A lower bound worked in full for oxirene (C₂H₂O) with C1–C2 at 1.8 Å, (4e, 4o)

The model geometry is planar C2v, with these bond lengths in Å: C1–C2 1.27; each C–O 1.48; C1–H1, C2–H2 1.08. Angle: H1–C1–C2 162°. From there C1–C2 is set to 1.8 Å, with the other exactly given coordinates fixed. H is the Coulomb Hamiltonian of 4 electrons in the 4 natural orbitals of a ¹A₁ CASSCF/cc-pVDZ solution, with 9 inner orbitals (5 a₁, 1 b₁, 3 b₂) kept full.

Orbitals (C2v labels; main atomic weights):
1 (a₁): mixed; C 2p 77%, C 2s 20%
2 (b₁): mixed π; C 2p 92%
3 (a₂): π*(C1–C2); C 2p 99%
4 (b₂): σ*(C1–C2); C 2p 66%, C 2s 29%

With E_pq = Σ_σ a†_pσ a_qσ, and leaving out the constant energy of the nuclei and inner orbitals, H = Σ h_pq E_pq + ½ Σ (pq|rs)(E_pq E_rs − δ_qr E_ps). The integrals below, rounded to whole millihartrees (mEh), define this finite model, whose lower bounds say nothing about the continuum. Those not related to them by permutation symmetry are zero.
h₁₁ = −1787, h₂₂ = −1448, h₃₃ = −1420, h₄₄ = −1483
(11|11) = 528, (22|22) = 404, (33|33) = 432, (44|44) = 541, (11|22) = 411, (11|33) = 411, (11|44) = 520, (22|33) = 413, (22|44) = 421, (33|44) = 432
(12|12) = 33, (13|13) = 18, (14|14) = 163, (23|23) = 155, (24|24) = 26, (34|34) = 32
(12|34) = −30, (13|24) = −21, (14|23) = −124

Enclose its lowest singlet energy E by a trial state and a certificate short enough to check.

Energy bounds are rounded outwards (lower ones down, upper ones up), and floors on eigenvalues are rounded down. Gaps come from the printed energies.

The determinant Φ with occupations |2200⟩ has E₀ = 2h₁₁ + 2h₂₂ + (11|11) + (22|22) + 4(11|22) − 2(12|12) = −3960. These orthogonal functions have its spin:
E₃₂²Φ/2, with coupling to Φ (23|23) = 155, lies −2h₂₂ + 2h₃₃ − (22|22) + (33|33) − 4(11|22) + 4(11|33) + 2(12|12) − 2(13|13) = 114 above it
E₄₁²Φ/2, with coupling to Φ (14|14) = 163, lies −2h₁₁ + 2h₄₄ − (11|11) + (44|44) − 4(11|22) + 4(22|44) + 2(12|12) − 2(24|24) = 675 above it
E₃₁²E₄₂²Φ/4, with coupling to Φ 0
E₃₂E₄₁Φ, with squared norm 4 and coupling to Φ −2(13|24) + 4(14|23) = −454
On Φ and these, H − E₀ has the lower triangle [0; 155, 114; 163, 0, 675; 0, 163, 155, 791; −454, −436, −436, −454, 2774]. The coefficients 1, −0.6, −0.2, 0.16, 0.05 give E ≤ −3960 − 214.9754/1.4356 ≤ −4109.74. Full CI, which is numerically exact, gives E ≤ −4124.454, so the correlation energy E₀ − E is 164.454 mEh.

On 4 electrons, H is a sum over pairs of K = (h + h′)/3 + v, where h and h′ act on the pair's two electrons and v is their repulsion. A singlet has on average 3 singlet and 3 triplet pairs. Each costs at least K's lowest eigenvalue for its spin (the D condition). The normalized pair 11 has 2×(−1787)/3 + 528 = −663.3, and 12 has (−1787 − 1448)/3 + 411 ± 33. Here are K's blocks, as rounded lower triangles, each with a floor on its eigenvalues that was proved by exact elimination.
Singlet 11, 22, 33, 44: [−663.3; 33.0, −561.3; 18.0, 155.0, −514.7; 163.0, 26.0, 32.0, −447.7] ≥ −753.9
Singlet 12, 34: [−634.3; −145.0, −503.7] ≥ −728.1
Singlet 13, 24: [−640.0; −154.0, −530.0] ≥ −748.6
Singlet 14, 23: [−407.0; −51.0, −388.0] ≥ −449.4
Triplet 12, 34: [−700.3; 103.0, −567.7] ≥ −756.6
Triplet 13, 24: [−676.0; 94.0, −582.0] ≥ −734.1
Triplet 14, 23: [−733.0; −9.0, −698.0] ≥ −735.2
So E ≥ −3×753.9 − 3×756.6 = −4531.5, a gap of 248% of the correlation energy.

Holes give the Q condition. The full shell has the Fock elements F₁₁ = −1787 + 528 + 2×411 − 33 + 2×411 − 18 + 2×520 − 163 = 1211, F₂₂ = −1448 + 404 + 2×411 − 33 + 2×413 − 155 + 2×421 − 26 = 1232, F₃₃ = −1420 + 432 + 2×411 − 18 + 2×413 − 155 + 2×432 − 32 = 1319 and F₄₄ = −1483 + 541 + 2×520 − 163 + 2×421 − 26 + 2×432 − 32 = 1583, and the energy tr(h + F) = −793. Its 4 holes have −F for h and the same repulsion, and form 3 singlet and 3 triplet pairs.
Singlet 11, 22, 33, 44: [−279.3; 33.0, −417.3; 18.0, 155.0, −447.3; 163.0, 26.0, 32.0, −514.3] ≥ −604.6
Singlet 12, 34: [−370.3; −145.0, −503.3] ≥ −596.4
Singlet 13, 24: [−414.3; −154.0, −491.3] ≥ −611.6
Singlet 14, 23: [−248.3; −51.0, −282.3] ≥ −319.1
Triplet 12, 34: [−436.3; 103.0, −567.3] ≥ −623.9
Triplet 13, 24: [−450.3; 94.0, −543.3] ≥ −601.8
Triplet 14, 23: [−574.3; −9.0, −592.3] ≥ −596.1
So E ≥ −793 − 3×611.6 − 3×623.9 = −4499.5, a gap of 228%.

Subtracting squares first does better. Let γ_pq = ⟨E_pq⟩ and Γ_pq,rs = Σ_στ ⟨a†_pσ a†_qτ a_sτ a_rσ⟩ = Γ_qp,sr = Γ_rs,pq in a real state, so that ⟨H⟩ = Σ h_pq γ_pq + ½ Σ (pr|qs) Γ_pq,rs. ‖B‖² is ⟨B†B⟩ summed over any spin components, and σ_pq = a†_p σ a_q with Pauli's matrices.
s₁ = ‖E₁₄ − 0.54E₂₃ − 0.44E₃₂ + 0.28E₄₁‖² = 0.0784γ₁₁ + 0.1936γ₂₂ + 0.2916γ₃₃ + γ₄₄ + 1.0784Γ₁₄,₄₁ + 0.4852Γ₂₃,₃₂ + 0.56Γ₁₁,₄₄ − 1.1824Γ₁₂,₄₃ − 1.3264Γ₁₃,₄₂ + 0.4752Γ₂₂,₃₃
s₂ = ‖E₁₂ − 0.48E₄₃ + 0.23E₂₁‖² = 0.0529γ₁₁ + γ₂₂ + 0.2304γ₃₃ + 1.0529Γ₁₂,₂₁ + 0.2304Γ₃₄,₄₃ + 0.46Γ₁₁,₂₂ − 0.96Γ₁₃,₂₄ − 0.2208Γ₁₄,₂₃
s₃ = ‖σ₂₂ − 0.9σ₄₄ − 0.81σ₃₃ + 0.7σ₁₁‖² = 1.47γ₁₁ + 3γ₂₂ + 1.9683γ₃₃ + 2.43γ₄₄ − 1.47Γ₁₁,₁₁ − 1.4Γ₁₂,₁₂ − 2.8Γ₁₂,₂₁ + 1.134Γ₁₃,₁₃ + 2.268Γ₁₃,₃₁ + 1.26Γ₁₄,₁₄ + 2.52Γ₁₄,₄₁ − 3Γ₂₂,₂₂ + 1.62Γ₂₃,₂₃ + 3.24Γ₂₃,₃₂ + 1.8Γ₂₄,₂₄ + 3.6Γ₂₄,₄₂ − 1.9683Γ₃₃,₃₃ − 1.458Γ₃₄,₃₄ − 2.916Γ₃₄,₄₃ − 2.43Γ₄₄,₄₄
s₄ = ‖E₂₂ − E₁₁ + 0.98E₃₃ − 0.66E₄₄‖² = γ₁₁ + γ₂₂ + 0.9604γ₃₃ + 0.4356γ₄₄ + Γ₁₁,₁₁ − 2Γ₁₂,₁₂ − 1.96Γ₁₃,₁₃ + 1.32Γ₁₄,₁₄ + Γ₂₂,₂₂ + 1.96Γ₂₃,₂₃ − 1.32Γ₂₄,₂₄ + 0.9604Γ₃₃,₃₃ − 1.2936Γ₃₄,₃₄ + 0.4356Γ₄₄,₄₄

In ⟨H⟩ − 172.4s₁ − 41.8s₂ − 5.1s₃ − 4s₄, these coefficients change:
γ₁₁: −1787 − 0.0784×172.4 − 0.0529×41.8 − 1.47×5.1 − 4 ≈ −1814.22
γ₂₂: −1448 − 0.1936×172.4 − 41.8 − 3×5.1 − 4 ≈ −1542.48
γ₃₃: −1420 − 0.2916×172.4 − 0.2304×41.8 − 1.9683×5.1 − 0.9604×4 ≈ −1493.78
γ₄₄: −1483 − 172.4 − 2.43×5.1 − 0.4356×4 ≈ −1669.54
Γ₁₁,₁₁: 264 + 1.47×5.1 − 4 ≈ 267.5
Γ₁₂,₁₂: 411 + 1.4×5.1 + 2×4 = 426.14
Γ₁₂,₂₁: 33 − 1.0529×41.8 + 2.8×5.1 ≈ 3.27
Γ₁₃,₁₃: 411 − 1.134×5.1 + 1.96×4 ≈ 413.06
Γ₁₃,₃₁: 18 − 2.268×5.1 ≈ 6.43
Γ₁₄,₁₄: 520 − 1.26×5.1 − 1.32×4 ≈ 508.29
Γ₁₄,₄₁: 163 − 1.0784×172.4 − 2.52×5.1 ≈ −35.77
Γ₂₂,₂₂: 202 + 3×5.1 − 4 = 213.3
Γ₂₃,₂₃: 413 − 1.62×5.1 − 1.96×4 ≈ 396.9
Γ₂₃,₃₂: 155 − 0.4852×172.4 − 3.24×5.1 ≈ 54.83
Γ₂₄,₂₄: 421 − 1.8×5.1 + 1.32×4 = 417.1
Γ₂₄,₄₂: 26 − 3.6×5.1 = 7.64
Γ₃₃,₃₃: 216 + 1.9683×5.1 − 0.9604×4 ≈ 222.2
Γ₃₄,₃₄: 432 + 1.458×5.1 + 1.2936×4 ≈ 444.61
Γ₃₄,₄₃: 32 − 0.2304×41.8 + 2.916×5.1 ≈ 37.24
Γ₄₄,₄₄: 270.5 + 2.43×5.1 − 0.4356×4 ≈ 281.15
Γ₁₁,₂₂: 33 − 0.46×41.8 ≈ 13.77
Γ₁₁,₄₄: 163 − 0.56×172.4 ≈ 66.46
Γ₁₂,₄₃: −248 + 1.1824×172.4 ≈ −44.15
Γ₁₃,₂₄: −60 + 0.96×41.8 ≈ −19.87
Γ₁₃,₄₂: −248 + 1.3264×172.4 ≈ −19.33
Γ₁₄,₂₃: −60 + 0.2208×41.8 ≈ −50.77
Γ₂₂,₃₃: 155 − 0.4752×172.4 ≈ 73.08
Sharing each, unrounded, among its equal moments gives new integrals, and a new K.
Singlet 11, 22, 33, 44: [−674.49; 13.77, −601.72; 18.00, 73.08, −551.46; 66.46, 26.00, 32.00, −550.72] ≥ −703.52
Singlet 12, 34: [−689.49; −43.08, −572.59] ≥ −703.66
Singlet 13, 24: [−683.18; −19.60, −645.93] ≥ −691.60
Singlet 14, 23: [−688.73; −46.39, −560.36] ≥ −703.74
Triplet 12, 34: [−696.03; 1.08, −647.07] ≥ −696.06
Triplet 13, 24: [−696.05; −0.27, −661.21] ≥ −696.06
Triplet 14, 23: [−617.19; −4.39, −670.02] ≥ −670.39
So E ≥ −3×703.74 − 3×696.06 = −4199.40, a gap of 46%, and with the short trial state −4199.40 ≤ E ≤ −4109.74.

What each square buys, with the weights optimized afresh each time:
square | E ≥ with those up to it | E ≥ with all but it
s₁ | −4265.0 | −4491
s₂ | −4217.9 | −4265.0
s₃ | −4204.1 | −4217.9
s₄ | −4198.9 | −4204.1

A semidefinite program over all squares of aa, a†a† and a†a (DQG) certifies −4128.64 (a gap of 2.5%, in 0.02 s). Adding T1 and T2′, the sums of two squares of cubic operators whose three-electron terms cancel, gives −4124.766 (a gap of 0.19%, in 0.04 s).